Effective mass along ∇y from the ground state's density, in an orthorhombic lattice with space group Pnma

In the infinite continuum, H = −∇² + (∇²√ρ)/√ρ has ground state √ρ, where

ρ = 1 − 0.2 C₁ + 0.6 C₂ + 0.4 C₃
C₁ = sin y sin z
C₂ = sin x sin y cos z
C₃ = sin 2x sin y

The coordinates are the phases of the reciprocal basis vectors, in which ∇² = ∂x² + 1.5∂y² + 2∂z². For small k along ∇y the lowest band is φ|k|². Bound φ = m/m*, which is also a mean-field condensate's superfluid fraction at this density.

Bounds are rounded outwards (lower ones down, upper ones up). Percentages come from the printed numbers.

For periodic u, the state √ρ exp(iκ(y + u)) has energy κ²J, where J = ⟨ρ|∇(y + u)|²⟩ is a mean over the cell. The best u is exact to order κ², so φ = min J/1.5. Subdividing the cell proves 0.09 ≤ ρ ≤ 1.91, so φ ≥ 0.09. By Cauchy–Schwarz, any conserved current also gives a lower bound. A uniform one gives φ ≥ 1/⟨1/ρ⟩ ≥ 0.85, and straight streamlines (Leggett) the mean of each line's harmonic mean, φ ≥ 0.88. At fixed y, ρ averages to 1, so no u(y) improves on φ ≤ 1.

Any u has a residual r = ∇·ρ∇(y + u), and correcting it would lower J by exactly ⟨r (−∇·ρ∇)⁻¹ r⟩. Replacing ρ there by its extremes puts the minimum between J − R/0.09 and J − R/1.91, where R = ⟨r (−∇²)⁻¹ r⟩. These twelve waves are needed, with −∇²f = tf:

wave | t | mean square
f₁ = cos y sin z | 3.5 | 1/4
f₂ = sin x cos y cos z | 4.5 | 1/8
f₃ = sin 2x cos y | 5.5 | 1/4
f₄ = sin 2y | 6 | 1/2
f₅ = cos x sin 2y cos z | 9 | 1/8
f₆ = cos 2x sin 2y | 10 | 1/4
f₇ = sin 2x sin 2y sin z | 12 | 1/8
f₈ = sin 2y cos 2z | 14 | 1/4
f₉ = sin x sin 2y sin 2z | 15 | 1/8
f₁₀ = cos 3x sin 2y cos z | 17 | 1/8
f₁₁ = cos 2x sin 2y cos 2z | 18 | 1/8
f₁₂ = cos 4x sin 2y | 22 | 1/4

∇y·∇C₁ = 1.5 f₁, ∇y·∇C₂ = 1.5 f₂ and ∇y·∇C₃ = 1.5 f₃. So u = 0 has r = −0.3 f₁ + 0.9 f₂ + 0.6 f₃ and R = 0.3²×(1/4)/3.5 + 0.9²×(1/8)/4.5 + 0.6²×(1/4)/5.5 ≈ 0.04529, giving 0.664 ≤ φ ≤ 0.985, which gains nothing from below. Next vary u in f₁, f₂ and f₃.

−∇·(C₁∇f₁) = (3/4) f₄ − (7/4) f₈
−∇·(C₂∇f₁) = (7/4) f₉
−∇·(C₃∇f₁) = (5/2) f₇
−∇·(C₁∇f₂) = 2 f₉
−∇·(C₂∇f₂) = (3/8) f₄ − (5/8) f₆ + (7/8) f₈ − (9/8) f₁₁
−∇·(C₃∇f₂) = f₅ − 2 f₁₀
−∇·(C₁∇f₃) = (7/2) f₇
−∇·(C₂∇f₃) = (5/4) f₅ − (9/4) f₁₀
−∇·(C₃∇f₃) = (3/4) f₄ − (11/4) f₁₂

With coefficients c₁, c₂ and c₃, J = 1.5 + 0.15 c₁ − 0.225 c₂ − 0.3 c₃ + 0.875 c₁² + 0.5625 c₂² + 1.375 c₃². Near its minimum, u = −0.09 f₁ + 0.2 f₂ + 0.11 f₃ has J ≈ 1.4547 and
r = 0.015 f₁ − 0.005 f₃ − 0.0915 f₄ − 0.1625 f₅ + 0.075 f₆ + 0.167 f₇ − 0.0735 f₈ + 0.1745 f₉ + 0.3085 f₁₀ + 0.135 f₁₁ + 0.121 f₁₂.
Then R ≈ 0.002856 (its largest parts being 25% from f₁₀, 24% from f₄ and 13% from f₅), so 0.948 ≤ φ ≤ 0.969. The best u has the symmetry of ∇y·∇ρ, and all such waves up to a cutoff give:

symmetrized waves in u | J/1.5 ≤ | φ ≥ | φ ≤ | width/(1 − φ) | time
3 with t ≤ 5.5 | 0.970 | 0.949 | 0.969 | 61% | 0.9 ms
7 with t ≤ 10 | 0.969 | 0.955 | 0.969 | 43% | 0.8 ms
16 with t ≤ 17 | 0.9680 | 0.9635 | 0.9678 | 13% | 0.8 ms
37 with t ≤ 28 | 0.9676 | 0.9663 | 0.9675 | 3.7% | 1 ms
84 with t ≤ 46.5 | 0.96738 | 0.96716 | 0.96737 | 0.64% | 2 ms
189 with t ≤ 78 | 0.967342 | 0.967310 | 0.967341 | 0.095% | 4 ms
416 with t ≤ 130.5 | 0.9673362 | 0.9673318 | 0.9673360 | 0.013% | 10 ms

So 1.0337669 ≤ m*/m ≤ 1.0337715. Second order in ρ − 1 gives 1 − 0.04529/1.5, which is provably too high, by about 7.6% of 1 − φ. Along ∇x, φ lies in [0.9568, 0.9569], so that direction is heavier. Along ∇z, φ lies in [0.9722, 0.9723], so that direction is lighter.

Changing the modulation gives:

ρ | second order | certified φ
1 − 0.1 C₁ + 0.3 C₂ + 0.2 C₃ | 0.9925 | [0.9923, 0.9924]
1 + 0.6 C₂ + 0.4 C₃ | 0.9741 | [0.9722, 0.9723]
1 − 0.2 C₁ + 0.4 C₃ | 0.9848 | [0.9843, 0.9844]
1 − 0.2 C₁ + 0.6 C₂ | 0.9807 | [0.9800, 0.9801]